Free energy of the spin-½ XY model on the CdSO₄ net with two types of bond at T = 3

The infinite CdSO₄ net has sites A and B in each cell (x,y,z). With a bare letter meaning cell 0, the bonds of type 1 are the translates of A–B and A–B(0,0,−1); those of type 2 are the translates of A–A(0,1,0) and B–B(1,0,0). Each site has Pauli matrices X, Y, Z, and H is the sum of XᵢXⱼ + YᵢYⱼ over bonds of type 1 and −(1/2) XᵢXⱼ − (1/2) YᵢYⱼ over bonds of type 2. Bound f = −T ln tr e^(−H/T) per site.

Bounds are rounded outwards (lower ones down, upper ones up). Gaps and their scale Δ come from the printed numbers, and Δ is rounded up.

Cover the lattice with copies of a tile of N sites. The product of their Gibbs states gives Nf ≤ −T ln tr e^(−H_tile/T) + ⟨cut bonds⟩ (Gibbs–Bogoliubov).

The tile 1 = A, 2 = B has these levels, with Sᶻ = ΣZᵢ/2.
Sᶻ = 0: on ↑↓, ↓↑, [0, 2; 2, 0] gives −2, 2
Sᶻ = ±1: 0
The trace is e^(2/3) + 2 + e^(−2/3) ≈ 4.4612, and the cut bonds average zero, so f ≤ −2.2431.

The tile 1 = B(0,0,−1), 2 = A, 3 = B, 4 = A(0,0,1), repeated by (1,0,0), (0,1,0) and (0,0,2), has these levels.
Sᶻ = 0: on ↑↑↓↓, ↑↓↑↓, ↑↓↓↑, ↓↑↑↓, ↓↑↓↑, ↓↓↑↑, [0, 2, 0, 0, 0, 0; 2, 0, 2, 2, 0, 0; 0, 2, 0, 0, 2, 0; 0, 2, 0, 0, 2, 0; 0, 0, 2, 2, 0, 2; 0, 0, 0, 0, 2, 0] gives −2√5, −2, 0 (×2), 2, 2√5
Sᶻ = ±1: on ↑↑↑↓, ↑↑↓↑, ↑↓↑↑, ↓↑↑↑, [0, 2, 0, 0; 2, 0, 2, 0; 0, 2, 0, 2; 0, 0, 2, 0] gives −1 − √5, 1 − √5, −1 + √5, 1 + √5
Sᶻ = ±2: 0
The trace is e^(1.49) + 2e^(1.08) + e^(2/3) + 2e^(0.41) + 4 + … ≈ 22.03, so f ≤ −2.3193.

These are the bounds from the tiles found to keep the most squared coupling, with times that leave out that search.
N | bonds kept | f ≤ | time
2 | 1 of 4 | −2.2431 | <0.01 s
4 | 3 of 8 | −2.3193 | <0.01 s
6 | 5 of 12 | −2.3448 | <0.01 s
8 | 7 of 16 | −2.3576 | 0.01 s
10 | 9 of 20 | −2.3652 | 0.05 s
12 | 11 of 24 | −2.3703 | 0.9 s

Now order the sites by z, then y, then x, then letter. Give each a shield, a few earlier sites, and let h be its bonds to earlier sites. By strong subadditivity, f is at least the mean over sites of ⟨h⟩ − T[S(site and shield) − S(shield)]. Each term alone is at least −T ln λmax(R), where R is e^(−h/T) traced over the site.
A has the earlier neighbours A(0,−1,0), B(0,0,−1), and R has eigenvalues 2.058, 2.291 (×2), 2.524. Its shield then grows by B(−1,0,0), B(0,1,−1), B(0,2,−1).
B has the earlier neighbours A, B(−1,0,0), and R has eigenvalues 2.058, 2.291 (×2), 2.524. Its shield then grows by B(0,−1,0), B(1,0,−1), A(1,−1,0).
So −(3/2) ln(2.524 × 2.524) gives f ≥ −2.78. The Markov entropy decomposition instead minimizes that mean over density matrices that agree wherever their images under H's symmetries overlap, with shields grown to k sites. Its gap to the best tiling's f ≤ −2.3703 is given relative to Δ = 0.415, the most that the best lower bound lets f lie below −T ln 2.
k | unknown averages | f ≥ | gap/Δ | time
2 | 6 | −2.6076 | 57% | 0.07 s
3 | 36 | −2.5309 | 39% | 0.1 s
4 | 119 | −2.5103 | 34% | 0.3 s
5 | 529 | −2.4942 | 30% | 2 s

These are some uncertified averages in the density matrices that attain those bounds, with a dash where none of them holds the sites.
average | k = 2 | k = 3 | k = 5
⟨XX⟩ on A, B | −0.349 | −0.345 | −0.326
⟨XX⟩ on A, A(0,1,0) | 0.313 | 0.233 | 0.177
⟨XX⟩ on A, B(−1,0,0) | −0.566 | −0.261 | −0.098
⟨XX⟩ on A(0,−1,0), B(−1,0,0) | – | −0.490 | −0.077
⟨XX⟩ on B(0,0,−1), B(−1,0,0) | – | 0.438 | 0.077
⟨XX⟩ on B, B(0,−1,0) | – | 0.119 | 0.072
⟨XX⟩ on B(−1,0,0), B(0,−1,0) | – | 0.228 | 0.149

For comparison, the high-temperature series −T ln 2 − (5/4)T⁻¹ + (83/96)T⁻³ is no bound. It is set beside the bounds on f here.
T | k = 4 ≥ | tiles ≤ | series
12 | −8.423 | −8.393 | −8.421
6 | −4.371 | −4.309 | −4.363
3 | −2.511 | −2.370 | −2.464
3/2 | −1.886 | −1.556 | −1.617
3/4 | −1.863 | −1.296 | −0.137